⁹Li in the p3/2–p1/2 shell model with a surface delta force

⁹Li is modelled as one proton and four neutrons outside an inert ⁴He core, in the finite basis of the orbits 0p3/2 and 0p1/2 at ε = 0 and 3 MeV. They interact only through the surface delta force −4πA δ(Ω₁₂), with all radial integrals set to 1 and A = 2 MeV. Bound the ground-state energy E, the lowest of 21 levels.

After allowing for any numerical error, bounds are rounded outwards (lower ones down, upper ones up). Gaps come from the printed numbers.

Diagonal elements of the interaction V, in MeV:
p3/2–p3/2, J = 0…3: −4.00, −2.40, −0.80, −2.40
p3/2–p1/2, J = 1, 2: −4.00, −2.40 (T = 0) and 0, −1.60 (T = 1)
p1/2–p1/2, J = 0, 1: −2.00, −2.00
Between J = 0 pairs in p3/2, p1/2, V ≈ [−4.00, −2.83; −2.83, −2.00].

Average over all determinants of protons (p3/2)¹, neutrons (p3/2)⁴. Pair counts times means of the unrounded V, isospin 0 then 1, are 2.5·(−2.400) + 7.5·(−1.333) for p3/2–p3/2. With Σε = 0, this centroid gives E ≤ −15.99.

H is the sum over 10 pairs of V + (ε₁ + ε₂)/4, whose lowest eigenvalues, with their (J, T), are at least −5.577 (0, 1), −5.528 (1, 0), −2.401 (3, 0) and −1.957 (2, 1). So E ≥ 10·(−5.577) ≥ −55.77. By Sasaki's bound one pair state holds at most (5 − 1)/2 = 2 pairs, so filling the multiplets gives E ≥ 6·(−5.577) + 4·(−5.528) ≥ −55.58.

Minimizing ⟨H⟩ over two-body density matrices that obey necessary conditions gives a lower bound. Coupled to good angular momentum, the matrix has 15 entries, with ⟨T²⟩ ≥ 15/4. D, Q and G require ⟨O†O⟩ ≥ 0 for O = aa, a†a† and a†a, and T1 and T2 require ⟨O†O + OO†⟩ ≥ 0 for a†a†a† and a†a†a, in blocks labelled by the rank and isospin of O. Where a row's optimum clearly violates a block not yet imposed, one is named. The last row gives up isospin averaging, to fix exactly Z = 1 valence proton.
conditions | blocks, largest size | E ≥ | gap | violated eigenvalue | time
D | 6, 3 | −55.77 | 1390% | G(1, 0): −1.4 | 10 ms
DQ | 12, 3 | −55.77 | 1390% | G(1, 0): −1.4 | 20 ms
DG | 14, 4 | −23.96 | 199% | Q(1, 0): −0.019 | 20 ms
DQG | 20, 4 | −23.92 | 197% | T1(1/2, 1/2): −0.14 | 20 ms
+T1 | 27, 5 | −22.35 | 138% | T2(1/2, 1/2): −0.037 | 30 ms
+T2 | 36, 17 | −22.12 | 130% | – | 70 ms
+sharp Z | 40, 33 | −19.12 | 17% | – | 0.2 s
From above, Hartree–Fock (40 ms) gives −16.57 and diagonalization (21 states, 6 ms) gives −18.66. So −19.12 ≤ E ≤ −18.66 MeV, with the lower bound from the +sharp Z row, whose own certificate isn't printed. Gaps to that upper bound are shares of 2.67 MeV, the trial state's gain below the centroid.

In the trial state, the DQG certificate's squares make up its gap of 5.26 MeV (G 54%, D 41%, Q 5%). Of its 8 G blocks, these matter most. Listed, from unrounded values, are the lowest eigenvalue at the DQ optimum, the MeV lost if the block is dropped, its squares' value in the trial state, and the main transitions in its leading square.
block | eigenvalue | loss | value | transitions
(1, 0) | −1.43 | 12 | 2.64 | 49% p1/2→p3/2, 34% p3/2→p3/2, 12% p3/2→p1/2
(3, 0) | −1.43 | 0.075 | 0.19 | 100% p3/2→p3/2

The orbits' occupations (uncertified), and the number of pairs in the fullest J = 0 isotriplet, with I the total spin:
optimum | p3/2 | p1/2 | pairs | ⟨I²⟩
DQ | 3.82 | 1.18 | 10.00 | −45.6
DQG | 4.31 | 0.69 | 1.78 | 0.0
+T1 | 4.24 | 0.76 | 1.80 | 0.0
+T2 | 4.21 | 0.79 | 1.76 | 0.1
Hartree–Fock | 4.63 | 0.37 | 1.09 | 5.7
diagonalization | 4.40 | 0.60 | 1.33 | 3.8
The +T2 optimum is still no state, as an odd number of nucleons has ⟨I²⟩ ≥ 3/4.

Neighbouring nuclei, with the same H, have these two lower bounds and upper bound:
nucleus | DQG | +T2, proton number fixed exactly | E ≤
⁷Li | −12.43 | −11.60 | −11.28
⁸Li | −19.15 | −14.36 | −13.42
⁹Li | −23.92 | −19.12 | −18.66
¹⁰Li | −27.00 | −20.03 | −20.02
Removing a neutron from ⁹Li changes E by 4.30 to 5.70 MeV. E(⁸Li) + E(¹⁰Li) − 2E(⁹Li) is between 2.93 and 4.80, so ⁹Li lies below its neighbours' mean.